Order of two Bloch levels at X in a square lattice with plane group p4

A particle in the infinite continuum has H = −∇² + V, with

V = 0.8 C₁ + 0.4 C₂ − C₃
C₁ = cos x + cos y
C₂ = cos(2x − y) + cos(x + 2y)
C₃ = cos 2x cos 2y

Lengths are in units of a/2π and energies of (2πħ/a)²/2m, for a square of side a. Reciprocal vectors G = (h, j) have integer entries, and |G|² = h² + j².

At Bloch vector k = (1/2, 0), sector A is odd under (x, y) → (−x, −y). Sector B is even under (−x, −y). Bound their lowest levels, E_A and E_B, and Δ = E_B − E_A.

Bounds are rounded outwards (lower ones down, upper ones up). Percentages and bounds on Δ come from the printed numbers.

Term by term, V ≥ v = −(0.8×2 + 0.4×2 + 1×1) = −3.4.

Sector A has symmetrized waves of kinetic energy 0.25, 1.25, 1.25, …, of which 16 are needed.

function | kinetic energy t | mean square
f₁ = sin(x/2) | 0.25 | 1/2
f₂ = sin(x/2 + y) | 1.25 | 1/2
f₃ = sin(x/2 − y) | 1.25 | 1/2
f₄ = sin(3x/2) | 2.25 | 1/2
f₅ = sin(3x/2 + y) | 3.25 | 1/2
f₆ = sin(3x/2 − y) | 3.25 | 1/2
f₇ = sin(x/2 + 2y) | 4.25 | 1/2
f₈ = sin(5x/2) | 6.25 | 1/2
f₉ = sin(3x/2 + 2y) | 6.25 | 1/2
f₁₀ = sin(3x/2 − 2y) | 6.25 | 1/2
f₁₁ = sin(5x/2 − y) | 7.25 | 1/2
f₁₂ = sin(5x/2 + 2y) | 10.25 | 1/2
f₁₃ = sin(5x/2 − 2y) | 10.25 | 1/2
f₁₄ = sin(3x/2 + 3y) | 11.25 | 1/2
f₁₅ = sin(3x/2 − 3y) | 11.25 | 1/2
f₁₆ = sin(5x/2 + 3y) | 15.25 | 1/2

C₁f₁ = −(1/2) f₁ + (1/2) f₂ + (1/2) f₃ + (1/2) f₄
C₂f₁ = −(1/2) f₆ − (1/2) f₇ + (1/2) f₉ + (1/2) f₁₁
C₃f₁ = −(1/4) f₉ − (1/4) f₁₀ + (1/4) f₁₂ + (1/4) f₁₃
Vf₁ = −0.4 f₁ + 0.4 f₂ + 0.4 f₃ + 0.4 f₄ − 0.2 f₆ − 0.2 f₇ + 0.45 f₉ + 0.25 f₁₀ + 0.2 f₁₁ − 0.25 f₁₂ − 0.25 f₁₃
C₁f₂ = (1/2) f₁ − (1/2) f₃ + (1/2) f₅ + (1/2) f₇
C₂f₂ = −(1/2) f₂ + (1/2) f₈ − (1/2) f₁₀ + (1/2) f₁₄
C₃f₂ = −(1/4) f₅ + (1/4) f₁₁ − (1/4) f₁₅ + (1/4) f₁₆
Vf₂ = 0.4 f₁ − 0.2 f₂ − 0.4 f₃ + 0.65 f₅ + 0.4 f₇ + 0.2 f₈ − 0.2 f₁₀ − 0.25 f₁₁ + 0.2 f₁₄ + 0.25 f₁₅ − 0.25 f₁₆

So f₁ has energy θ = 0.25 − 0.4 = −0.15, and squared couplings (after normalization) w₂ = 0.4² = 0.16, w₃ = 0.4² = 0.16, w₄ = 0.4² = 0.16, w₆ = 0.2² = 0.04, w₇ = 0.2² = 0.04, w₉ = 0.45² = 0.2025, w₁₀ = 0.25² = 0.0625, w₁₁ = 0.2² = 0.04, w₁₂ = 0.25² = 0.0625 and w₁₃ = 0.25² = 0.0625. Orthogonal to f₁ and f₂, H ≥ t + v ≥ 1.25 − 3.4 = −2.15. So E = −2.32 is a lower bound if the Schur complement of H − E on f₁ and f₂ is nonnegative. Each other function lowers that by at most the product of its couplings over t + v − E, which leaves 1/2 × [[a, b], [b, c]], with
a = 2.17 − 0.16/0.17 − 0.16/1.17 − 0.04/2.17 − 0.04/3.17 − 0.265/5.17 − 0.04/6.17 − 0.125/9.17 ≥ 0.989
c = 3.37 − 0.16/0.17 − 0.4225/2.17 − 0.16/3.17 − 0.08/5.17 − 0.0625/6.17 − 0.1025/10.17 − 0.0625/14.17 ≥ 2.143
|b| = |0.4 + 0.16/0.17 + 0.08/3.17 + 0.05/5.17 + 0.05/6.17| ≤ 1.385
As a > 0 and ac ≥ b², E_A ≥ −2.32. From above, f₁ + u f₂ has energy (−0.15 + 0.8 u + 1.05 u²)/(1 + u²), and u = −0.3 gives E_A ≤ −0.27.

Sector B starts at t = 0.25, 1.25, 1.25, …, of which 16 are needed.

function | t | mean square
g₁ = cos(x/2) | 0.25 | 1/2
g₂ = cos(x/2 + y) | 1.25 | 1/2
g₃ = cos(x/2 − y) | 1.25 | 1/2
g₄ = cos(3x/2) | 2.25 | 1/2
g₅ = cos(3x/2 + y) | 3.25 | 1/2
g₆ = cos(3x/2 − y) | 3.25 | 1/2
g₇ = cos(x/2 + 2y) | 4.25 | 1/2
g₈ = cos(5x/2) | 6.25 | 1/2
g₉ = cos(3x/2 + 2y) | 6.25 | 1/2
g₁₀ = cos(3x/2 − 2y) | 6.25 | 1/2
g₁₁ = cos(5x/2 − y) | 7.25 | 1/2
g₁₂ = cos(5x/2 + 2y) | 10.25 | 1/2
g₁₃ = cos(5x/2 − 2y) | 10.25 | 1/2
g₁₄ = cos(3x/2 + 3y) | 11.25 | 1/2
g₁₅ = cos(3x/2 − 3y) | 11.25 | 1/2
g₁₆ = cos(5x/2 + 3y) | 15.25 | 1/2

C₁g₁ = (1/2) g₁ + (1/2) g₂ + (1/2) g₃ + (1/2) g₄
C₂g₁ = (1/2) g₆ + (1/2) g₇ + (1/2) g₉ + (1/2) g₁₁
C₃g₁ = (1/4) g₉ + (1/4) g₁₀ + (1/4) g₁₂ + (1/4) g₁₃
Vg₁ = 0.4 g₁ + 0.4 g₂ + 0.4 g₃ + 0.4 g₄ + 0.2 g₆ + 0.2 g₇ − 0.05 g₉ − 0.25 g₁₀ + 0.2 g₁₁ − 0.25 g₁₂ − 0.25 g₁₃
C₁g₂ = (1/2) g₁ + (1/2) g₃ + (1/2) g₅ + (1/2) g₇
C₂g₂ = (1/2) g₂ + (1/2) g₈ + (1/2) g₁₀ + (1/2) g₁₄
C₃g₂ = (1/4) g₅ + (1/4) g₁₁ + (1/4) g₁₅ + (1/4) g₁₆
Vg₂ = 0.4 g₁ + 0.2 g₂ + 0.4 g₃ + 0.15 g₅ + 0.4 g₇ + 0.2 g₈ + 0.2 g₁₀ − 0.25 g₁₁ + 0.2 g₁₄ − 0.25 g₁₅ − 0.25 g₁₆

Here θ = 0.25 + 0.4 = 0.65, and w₂ = 0.4² = 0.16, w₃ = 0.4² = 0.16, w₄ = 0.4² = 0.16, w₆ = 0.2² = 0.04, w₇ = 0.2² = 0.04, w₉ = 0.05² = 0.0025, w₁₀ = 0.25² = 0.0625, w₁₁ = 0.2² = 0.04, w₁₂ = 0.25² = 0.0625 and w₁₃ = 0.25² = 0.0625. Keeping g₁ and g₂, with E = −2.25 below 1.25 − 3.4:
a = 2.9 − 0.16/0.1 − 0.16/1.1 − 0.04/2.1 − 0.04/3.1 − 0.065/5.1 − 0.04/6.1 − 0.125/9.1 ≥ 1.089
c = 3.7 − 0.16/0.1 − 0.0225/2.1 − 0.16/3.1 − 0.08/5.1 − 0.0625/6.1 − 0.1025/10.1 − 0.0625/14.1 ≥ 1.997
|b| = |0.4 − 0.16/0.1 − 0.08/3.1 + 0.05/5.1 + 0.05/6.1| ≤ 1.208
As a > 0 and ac ≥ b², E_B ≥ −2.25. From above, g₁ + u g₂ has energy (0.65 + 0.8 u + 1.45 u²)/(1 + u²), and u = −0.41 gives E_B ≤ 0.49.

So far −1.98 ≤ Δ ≤ 2.81, which leaves the order open. Now let P project on a sector's n functions of least kinetic energy, listed above or not. Ritz's upper bound ignores the rest. Schur's lower bound keeps the couplings to them, but lowers V to −3.4 among them. Aronszajn's lowers W = V + 3.4 ≥ 0 to WP(PWP)⁻¹PW, and also bounds the second level, which Temple's inequality needs.

sector | n | Ritz (upper) | Schur | Aronszajn | Temple | (upper − best lower)/splitting | time
A | 1 | −0.15 | −2.32 | −2.21 | no bound | 205% | 3 ms
A | 3 | −0.42 | −1.42 | −1.32 | no bound | 90% | 3 ms
A | 8 | −0.60 | −0.77 | −0.75 | −1.13 | 15% | 2 ms
A | 19 | −0.7012 | −0.7068 | −0.7065 | −0.7479 | 0.53% | 2 ms
A | 43 | −0.705745 | −0.705805 | −0.705804 | −0.706823 | 0.0059% | 5 ms
A | 96 | −0.70579867 | −0.70579869 | −0.70579869 | −0.70579883 | 2.0×10⁻⁶% | 13 ms
B | 1 | 0.65 | −2.27 | −2.18 | no bound | 282% | 3 ms
B | 3 | 0.41 | −1.25 | −1.20 | no bound | 160% | 3 ms
B | 8 | 0.340 | 0.262 | 0.264 | −0.373 | 7.6% | 3 ms
B | 19 | 0.3000 | 0.2977 | 0.2978 | 0.2514 | 0.22% | 3 ms
B | 43 | 0.298249 | 0.298227 | 0.298227 | 0.297185 | 0.0022% | 5 ms
B | 96 | 0.29822989 | 0.29822988 | 0.29822988 | 0.29822976 | 1.0×10⁻⁶% | 13 ms

Hence 1.00402855 ≤ Δ ≤ 1.00402858, and A is lower. Among all the levels at this k (uncertified), E_A is band 1 and E_B is band 2.

First-order perturbation theory gives Δ = 0.8. Second order gives −0.15 − 0.32/1 − 0.16/2 − 0.04/3 − 0.04/4 − 0.265/6 − 0.04/7 − 0.125/10 ≈ −0.636 for A, which is provably too high, by about 7.0% of |Δ|. For B it gives 0.65 − 0.32/1 − 0.16/2 − 0.04/3 − 0.04/4 − 0.065/6 − 0.04/7 − 0.125/10 ≈ 0.198, which is provably too low, by about 10% of |Δ|.

Against E_B ≈ 0.2982, at n = 8 the Ritz value, 0.3396, is 0.0414 too high and the Schur bound, 0.2622, is 0.0360 too low. The omitted part of the state has mean kinetic energy 7.9 and mean potential −0.2 (uncertified), where the bound assumes −3.4. Giving every omitted function the least of their kinetic energies, 6.25, makes the Schur bound 0.2160, which multiplies its error by 2.3.